Model of an ion on a combination sideband and a blue sideband with a Kerr term: bounds on ⟨b†b⟩

A doublet (σz = ±1, σ₊ = σ₋† = |↑⟩⟨↓|) couples to untruncated oscillators a and b. In units of a's quantum,
H = a†a + b†b + 0.25σz + 0.02a†²a² + 0.3(abσ₊ + a†b†σ₋) + 0.4(a†σ₊ + aσ₋).
Enclose ⟨b†b⟩ in the lowest of the states that H connects to |0,0,↓⟩ (no quanta in a, none in b).

Bounds are rounded outwards (lower ones down, upper ones up), and pivots are rounded down. Widths come from the printed numbers.

abσ₊ annihilates |0,0,↓⟩, and a†σ₊ and a†b†σ₋ alternately generate |0,0,↓⟩, |1,0,↑⟩, |2,1,↓⟩, |3,1,↑⟩, |4,2,↓⟩, …. In this chain d(n) = ⟨n|H|n⟩ and β(n) = ⟨n−1|H|n⟩², counting sites from 0.
|2j,j,↓⟩: d(2j) = 2j + j − 0.25 + 0.02(2j)(2j−1) = 0.08j² + 2.96j − 0.25, β(2j) = 0.09j(2j).
|2j+1,j,↑⟩: d(2j+1) = (2j+1) + j + 0.25 + 0.02(2j+1)(2j) = 0.08j² + 3.04j + 1.25, β(2j+1) = 0.16(2j+1).
Thus d = −0.25, 1.25, 2.79, 4.37, 5.99, 7.65, 9.35, 11.09, … and β = 0, 0.16, 0.18, 0.48, 0.72, 0.8, 1.62, 1.12, ….

The lowest state is a trial state for H + εb†b, whose lowest level therefore obeys E(ε) ≤ E(0) + ε⟨b†b⟩. So E(0) is needed from above, and E(±ε) from below. The state ψ = (50, −13, 2) has Σψ² = 2673 and Σdψ² = −625 + 211.25 + 11.16 = −402.59, and the links subtract 2(650√0.16 + 26√0.18) ≥ 542.06, so ⟨H⟩ ≤ (−402.59 − 542.06)/2673 ≤ −0.3534. Its own value of b†b, (4)/2673 ≈ 0.00150, is no bound.

For ε = 0.05, d(2j) = 0.08j² + 3.01j − 0.25 and d(2j+1) = 0.08j² + 3.09j + 1.25. For any weight q > 0, a link can lower the energy by at most qψ(n)² + (β/q)ψ(n−1)², by a completed square. So H ≥ diag R, with R(n) = d(n) − q(n) − β(n+1)/q(n+1) and q(0) = 0. The weights q(2j) = 1.25(2j) and q(2j+1) = 1.25(2j+1) give
R(2j) = 0.08j² + 3.01j − 0.25 − 1.25(2j) − 0.128 = 0.08j² + 0.51j − 0.378,
R(2j+1) = 0.08j² + 3.09j + 1.25 − 1.25(2j+1) − 0.072(j+1) = 0.08j² + 0.518j − 0.072.
Beyond site 3, R(n) ≥ R(4) = 0.962 ≥ x = −0.3537, so there the pivots of H − x, eliminated inwards by p(n) = d(n) − x − β(n+1)/p(n+1), are at least q(n). From q(4) = 5, rounding down:
p(3): 4.7737 − 0.72/5 → 4.6297
p(2): 3.1937 − 0.48/4.6297 → 3.09
p(1): 1.6037 − 0.18/3.09 → 1.5454
p(0): 0.1037 − 0.16/1.5454 → 0.0001
All are positive, so E(0.05) ≥ −0.3537.

For ε = −0.05, d(2j) = 0.08j² + 2.91j − 0.25 and d(2j+1) = 0.08j² + 2.99j + 1.25. The same q gives R(2j) = 0.08j² + 0.41j − 0.378 and R(2j+1) = 0.08j² + 0.418j − 0.072. Beyond site 3, R(n) ≥ R(4) = 0.762 ≥ x = −0.3538, and from q(4) = 5:
p(3): 4.6738 − 0.72/5 → 4.5298
p(2): 3.0938 − 0.48/4.5298 → 2.9878
p(1): 1.6038 − 0.18/2.9878 → 1.5435
p(0): 0.1038 − 0.16/1.5435 → 0.0001
So E(−0.05) ≥ −0.3538.

Hence ⟨b†b⟩ ≥ (−0.3537 + 0.3534)/0.05 = −0.006 (which is trivial) and ⟨b†b⟩ ≤ (−0.3534 + 0.3538)/0.05 = 0.008. With more digits in the energies, and ⟨b†b⟩ ≈ 0.00125 as the scale:
last site kept | ε | lower | upper | width/⟨b†b⟩
1 | ±0.1 | −0.045 | 0.045 | 72
1 | ±0.01 | −0.45 | 0.45 | 720
1 | ±0.001 | −4.42 | 4.42 | 7072
3 | ±0.1 | 0.00117 | 0.00134 | 0.14
3 | ±0.01 | 0.00085 | 0.00165 | 0.64
3 | ±0.001 | −0.0027 | 0.0052 | 6.3
6 | ±0.1 | 0.001209 | 0.001298 | 0.071
6 | ±0.01 | 0.0012476 | 0.0012565 | 0.0071
6 | ±0.001 | 0.0012515 | 0.0012526 | 8.8e-4

The curvature −E″(0) ≈ 8.8e-4 adds about 8.8e-4|ε| to the width at small ε, while errors in the energies are divided by |ε|. From the row with last site 6 and ε = ±0.001, 0.0012515 ≤ ⟨b†b⟩ ≤ 0.0012526.